Enclosing the natural occupation numbers of MgF

MgF has a bond of 1.77 Å, with z pointing from Mg to F. Ĥ is the Coulomb Hamiltonian of 9 electrons (12 more are frozen) in 8 orbitals: 5σ² 6σ² 2π⁴ 7σ¹ of Hartree–Fock (ROHF) in cc-pVTZ, and the 3 virtual combinations closest to the ANO-RCC-MB space. Its rounded integrals define a finite-basis problem, not the continuum one. Energies are in mEh, with totals counted from E(ROHF) = −299.143 Eh. The spin-averaged Fock levels are 5σ −1440 (92% on F), 6σ −564 (97% on F), 2π −534 (98% on F), 7σ −131 (99% on Mg), 3π 92 (98% on Mg) and 8σ 233 (91% on Mg). Percentages are uncertified weights of orbitals on atoms and, below, of vectors in excitations i → a of the ROHF determinant (only the largest are listed).

ψ is the lowest of 616 ²A₁ states (in C₂v), and n₁ ≥ … ≥ n₈ are the eigenvalues of its spin-summed one-electron density matrix. Given sharp floors L under its energy and β under the next level, bound them from the energies E and occupations of trial states φ: configuration interaction with at most a given number of unpaired electrons, the seniority. Bounds are rounded outwards. Widths are taken from the printed bounds; other table entries, intermediate steps and diagnostics use unrounded values.

As an exception, sums of occupations come from their rounded bounds. The margin (±) from Weyl's inequality is rounded up.

The second ²A₁ level (56% 6σ → 7σ), rounded down, is β = 267. A verified Cholesky factorization of Ĥ − β plus a rank-one term proves that only ψ lies below it (this step needs the whole matrix, and is not timed below). A converged Temple bound gives L ≈ −7.439. By Eckart, the angle between φ and ψ has sin²θ ≤ (E − L)/(β − L). Half of any orbital's occupation is a probability, sin²α, and no measurement separates two states by more than their angle, so α moves by at most θ. By min–max this holds for each n_k.

Seniority 5 lies 0.099645 above L, so θ ≤ arcsin √(0.099645/274.439) ≈ 0.01906. Its n₆ = 0.00494 has α = 0.0497, so ψ's lies between 2 sin²(0.0497 − θ) and 2 sin²(0.0497 + θ), in [0.0018, 0.0095]. Its n₄ = 1.99590 has α = 1.5255, so ψ's lies between 2 sin²(1.5255 − θ) and 2 sin²(1.5255 + θ), in [1.9917, 1.9987]. Weyl's inequality with the trace distance gives only n₆ = 0.0049 ± 0.0382, which does not even prove it positive. The last column divides by the uncertified true n₆ = 0.00507.
φ | dimension | ms to find φ | E − L | θ ≤ | true θ (uncertified) | n₄ of φ | of ψ | n₆ of φ | of ψ | width/n₆
ROHF | 1 | <0.1 | 7.44 | 0.166 | 0.094 | 2 | [1.945, 2] | 0 | [0, 0.055] | 11
seniority 1 | 140 | 2 | 5.56 | 0.143 | 0.083 | 1.9990 | [1.945, 2] | 0.0011 | [0, 0.055] | 11
seniority 3 | 380 | 15 | 3.69 | 0.117 | 0.057 | 1.9977 | [1.955, 2] | 0.0030 | [0, 0.048] | 9.5
seniority 5 | 560 | 32 | 0.0996 | 0.0191 | 0.0064 | 1.9959 | [1.9917, 1.9987] | 0.0049 | [0.0018, 0.0095] | 1.5

With seniority 5's θ ≤ 0.0191:
occupation | φ's natural orbital | in φ | α | in ψ
n₁ | 77% 5σ | 1.9997 | 1.5591 | [1.9981, 2]
n₂, n₃ | 100% 2π | 1.9962 | 1.5273 | [1.9921, 1.9989]
n₄ | 77% 6σ | 1.9959 | 1.5255 | [1.9917, 1.9987]
n₅ | 100% 7σ | 0.9989 | 0.7848 | [0.960, 1.037]
n₆ | 100% 8σ | 0.0049 | 0.0497 | [0.0018, 0.0095]
n₇, n₈ | 100% 3π | 0.0040 | 0.0450 | [0.0013, 0.0082]

The weak occupations, from n₆ on, add up to [0.004, 0.026], while 9 less the others gives [0.000, 0.066]. Between 0.02 and 1.98, a common rule for choosing active orbitals, lies n₅, and provably no others. Lowering L by 0.1 would widen n₆ to [0.001, 0.012], by 1 to [0, 0.026] and by 10 to [0, 0.113].

Varying Mg–F, with new orbitals, seniority 5 gives:
Mg–F | E − L | β − L | θ ≤ | n₄ of φ | of ψ | n₆ of φ | of ψ
1.50 Å | 0.0736 | 297 | 0.0158 | 1.9962 (2π) | [1.9928, 1.9985] | 0.0039 (3π) | [0.0016, 0.0072]
1.77 Å | 0.0996 | 274 | 0.0191 | 1.9959 (6σ) | [1.9917, 1.9987] | 0.0049 (8σ) | [0.0018, 0.0095]
2.10 Å | 0.109 | 208 | 0.0229 | 1.9914 (6σ) | [1.984, 1.997] | 0.0083 (8σ) | [0.003, 0.016]
2.40 Å | 0.0876 | 154 | 0.0239 | 1.9863 (6σ) | [1.977, 1.994] | 0.0119 (8σ) | [0.005, 0.021]
2.80 Å | 0.0468 | 98 | 0.0219 | 1.9802 (6σ) | [1.970, 1.988] | 0.0155 (8σ) | [0.008, 0.025]